The one-dimensional soft-Coulomb model of H₄⁺

Three electrons on a continuous line repel by w(r) = 1/√(r² + 1), in atomic units. Fixed nuclei of charges 1, 1, 1 and 1 at x = −4.5, −1.5, 1.5 and 4.5 attract each with v(x) = −1/√((x + 4.5)² + 1) − 1/√((x + 1.5)² + 1) − 1/√((x − 1.5)² + 1) − 1/√((x − 4.5)² + 1). E is the lowest doublet, and E′ the lowest quartet. Nuclear repulsion is not included.

Bounds, including those on v and orbital energies, are rounded outwards (lower ones down, upper ones up). Gaps come from the printed numbers.

Cutting the line at ±12 with Neumann conditions can only lower E, and v ≥ −0.362 outside. With one, two or three electrons out there, their repulsion dropped and the rest bounded as below, the energy is at least −2.823 − 0.362 = −3.185, −1.603 − 2 × 0.362 = −2.327 or −3 × 0.362 = −1.086. So a lower bound for |x| < 12 holds on the whole line, up to −3.185.

At the nuclei, v(1.5) = −1/√37 − 1/√10 − 1 − 1/√10 = −1.797 and v(4.5) = −1/√82 − 1/√37 − 1/√10 − 1 = −1.591. Inside the cuts, orbitals 1 to 5 have energies of at least −1.603, −1.456, −1.278, −1.136, −0.848. Dropping w gives E ≥ −2 × 1.603 − 1.456 = −4.662.

A preliminary trial state gives E ≤ −3.65. Bazley's inequality w ≥ P[P(w + c)⁻¹P]⁻¹P − c holds for any projection P and shift c > 0. If P keeps the orbital products with energy under the cutoff −3.65 + 3c, all others stay at or above −3.65, and a finite matrix gives the bound. Projected singly, the pairs in the orbitals (1,1,2), even or odd under exchange, would trade means for harmonic means:
pair | number | ⟨w⟩ | 1/⟨1/(w + 0.02)⟩ − 0.02
(1,1) even | 1 | 0.543 | 0.420
(1,2) odd | 1.5 | 0.432 − 0.148 ≈ 0.284 | 0.243
(1,2) even | 0.5 | 0.432 + 0.148 ≈ 0.580 | 0.457
First order is about −4.662 + 0.543 + 1.5 × 0.284 + 0.5 × 0.580 ≈ −3.403. The cutoff −3.59 keeps 30 doublets and gives −3.664. The best trial state's main configurations in the first eight orbitals have these uncertified weights.
orbitals | energy | in that matrix's lowest state | in the best trial state
(1,1,2) | −2 × 1.603 − 1.456 = −4.662 | 0.5075 | 0.4844
(1,2,3) | −1.603 − 1.456 − 1.278 = −4.337 | 0.2590 | 0.2663
(1,1,4) | −2 × 1.603 − 1.136 = −4.342 | 0.1318 | 0.1333
(1,3,4) | −1.603 − 1.278 − 1.136 = −4.017 | 0.0594 | 0.0613
(2,3,3) | −1.456 − 2 × 1.278 = −4.012 | 0.0149 | 0.0155
(1,2,5) | −1.603 − 1.456 − 0.848 = −3.907 | 0.0087 | 0.0106
(2,2,4) | −2 × 1.456 − 1.136 = −4.048 | 0.0088 | 0.0078
all others | – | 0.0099 | 0.0208

Rayleigh–Ritz with walls at ±12 gives upper bounds, and gaps are relative to w's effect, 1.00.
c | cutoff | Neumann states | lower | upper | gap | time
0.02 | −3.59 | 30 | −3.664 | −3.649 | 1.5% | 30 ms
0.2 | −3.05 | 98 | −3.6599 | −3.6580 | 0.19% | 40 ms
0.5 | −2.15 | 308 | −3.65899 | −3.65844 | 0.055% | 80 ms
1 | −0.65 | 991 | −3.65869 | −3.65855 | 0.014% | 0.51 s
So −3.65869 ≤ E ≤ −3.65855. Removing electrons in turn (the least spin is lowest, by Lieb–Mattis) leaves H₄²⁺ in [−2.82253, −2.82252], costing 0.83602 to 0.83617, then H₄³⁺ in [−1.60241, −1.60240], costing 1.22011 to 1.22013.

The same method encloses the other state.
state | bound without w (inside the cuts) | main orbitals and weight | lower | upper | minus E
lowest quartet | −4.337 | (1,2,3), 82% | −3.592086 | −3.592066 | [0.066464, 0.066624]

Moving the four nuclei gives:
spacings | nuclear repulsion | that plus E | E′ − E
2, 2, 2 | 3w(2) + 2w(4) + w(6) = 1.9911 | [−2.36514, −2.36471] | [0.23706, 0.23798]
2.5, 2.5, 2.5 | 3w(2.5) + 2w(5) + w(7.5) = 1.6386 | [−2.32812, −2.32758] | [0.12715, 0.12796]
3, 3, 3 | 3w(3) + 2w(6) + w(9) = 1.387913 | [−2.27078, −2.27063] | [0.066464, 0.066624]
3.5, 3.5, 3.5 | 3w(3.5) + 2w(7) + w(10.5) = 1.2018 | [−2.21318, −2.21289] | [0.03350, 0.03388]
4.5, 4.5, 4.5 | 3w(4.5) + 2w(9) + w(13.5) = 0.9455 | [−2.12146, −2.12138] | [0.00765, 0.00778]
The total rises at each step outwards.